Bounds on the charge gap of an eight-site piece of the square lattice in the Hubbard model

The sites, with one orbital each, lie on a square grid:

 1   2   3
 4   5   6
 7   8

The 10 nearest-neighbour bonds are 1–2–3, 4–5–6, 7–8, 1–4, 2–5, 3–6, 4–7 and 5–8. The Hamiltonian is H = −t Σ hᵢⱼ + U Σ nᵢ↑nᵢ↓, where hᵢⱼ = Σσ (c†ᵢσ cⱼσ + h.c.) hops along a bond. Here t = 1 and U = 2, so energies are in units of t.

E(N) is the lowest energy of this finite lattice model with N electrons and any spin. We bound Δ = E(9) + E(7) − 2E(8).

Bounds are rounded outwards (lower ones down, upper ones up). Differences and percentages come from the printed numbers.

The one-electron levels are ±2.6762, ±1.4142, ±0.9153 and 0 (twice), so eight free electrons leave an open shell, with two in the two orbitals at 0. The graph is bipartite, so particle–hole symmetry gives E(9) = E(7) + 2.

energy | N = 7 | N = 8 | N = 9 | second difference
free electrons | −10.0114 | −10.0114 | −10.0114 | 0.0000
least interaction energy | 0 | 0 | 2 | 2
best determinant found (upper bounds) | −7.130 | −6.539 | −5.130 | 0.818
Lanczos vector (upper bounds) | −7.550 | −6.945 | −5.550 | 0.790

The Lanczos vectors have spins 1/2, 0 and 1/2. To prove Δ > 0, lower bounds on E(7) and E(9) must add up to more than 2×(−6.945) = −13.890. For each N we minimize ⟨H⟩ over moments for which ⟨A†B⟩ is a positive semidefinite matrix and ⟨A†(Σnᵢ − N)⟩ = 0, averaging over the symmetry (2↔4, 3↔7, 6↔8), and verify the dual solution in interval arithmetic. For N = 7 and 9 every multiplet has a member with total Sᶻ = ½, so that is fixed too. Rung 0 draws A and B from 1, cᵢσ, nᵢ, nᵢ↑nᵢ↓, cᵢ↑cᵢ↓ and the spins Sᵢ, and each later rung adds a family, all together with adjoints, spin-rotated images and i ↔ j.

rung | added | most moments | seconds | E(7) ≥ | E(8) ≥ | E(9) ≥ | Δ ≥ | Δ ≤
0 | – | 214 | 0.2 | −10.012 | −10.012 | −8.012 | −4.134 | 6.924
1 | nᵢ↓cᵢ↑ on the 8 sites | 304 | 0.2 | −8.155 | −7.531 | −6.155 | −0.420 | 1.962
2 | Sᶻᵢcⱼ↑ + S⁻ᵢcⱼ↓ on the 10 bonds | 744 | 1.2 | −7.874 | −7.174 | −5.874 | 0.142 | 1.248
3 | Sᶻᵢcₖ↑ + S⁻ᵢcₖ↓ on the 11 pairs i, k two bonds apart | 1577 | 5.8 | −7.725 | −7.087 | −5.725 | 0.440 | 1.074
4 | c†ᵢσ cⱼσ′ and cᵢσ cⱼσ′ on the 10 bonds | 2040 | 12 | −7.722 | −7.086 | −5.722 | 0.446 | 1.072
5 | c†ⱼ↓cᵢ↑cᵢ↓ on the 10 bonds | 2862 | 24 | −7.706 | −7.078 | −5.706 | 0.478 | 1.056
6 | nᵢcⱼ↑ on the 10 bonds | 3911 | 52 | −7.690 | −7.069 | −5.690 | 0.510 | 1.038

Rung 2 is the first to prove Δ > 0. By the last, eight electrons are favoured over both 7 and 9 for every chemical potential between −6.945 + 7.690 = 0.745 and −5.690 + 6.945 = 1.255. The last brackets on the three energies are 0.140, 0.124 and 0.140 wide, which makes that on Δ 0.528 wide, or 67% of the trial states' |Δ|.

Rung 5 gives these bounds when it is told less about the sector.

rung 5 with | E(7) ≥ | E(8) ≥ | E(9) ≥ | Δ ≥ | Δ ≤
no condition on Sᶻ | −7.747 | −7.078 | −5.747 | 0.396 | 1.056
only ⟨Σnᵢ⟩ = N | −7.748 | −7.078 | −5.748 | 0.394 | 1.056

These are some of the last rung's uncertified moments, with the symmetry-averaged trial states' in brackets.

moment | N = 7 | N = 8 | N = 9
⟨n₁⟩ | 0.910 (0.912) | 1.000 (1.000) | 1.090 (1.088)
⟨n₂⟩ | 0.856 (0.794) | 1.000 (1.000) | 1.143 (1.206)
⟨n₃⟩ | 0.887 (0.955) | 1.000 (1.000) | 1.113 (1.045)
⟨n₅⟩ | 0.879 (0.961) | 1.000 (1.000) | 1.121 (1.039)
⟨n₆⟩ | 0.862 (0.815) | 1.000 (1.000) | 1.138 (1.185)
Σ⟨nᵢ↑nᵢ↓⟩ | 0.880 (0.995) | 1.187 (1.230) | 1.880 (1.995)

Around other electron numbers, rung 4 gives:

N | E(N) ≥ | E(N) ≤ | Δ ≥ | trial Δ | Δ ≤
4 | −7.413 | −7.368 | – | – | –
5 | −8.020 | −7.951 | 0.261 | 0.387 | 0.525
6 | −8.228 | −8.147 | 0.552 | 0.793 | 0.955
7 | −7.722 | −7.550 | −0.214 | 0.008 | 0.352
8 | −7.086 | −6.945 | 0.446 | 0.790 | 1.072
9 | −5.722 | −5.550 | −0.214 | 0.008 | 0.352
10 | −4.228 | −4.147 | 0.552 | 0.793 | 0.955
11 | −2.020 | −1.951 | 0.261 | 0.387 | 0.525
12 | 0.587 | 0.632 | – | – | –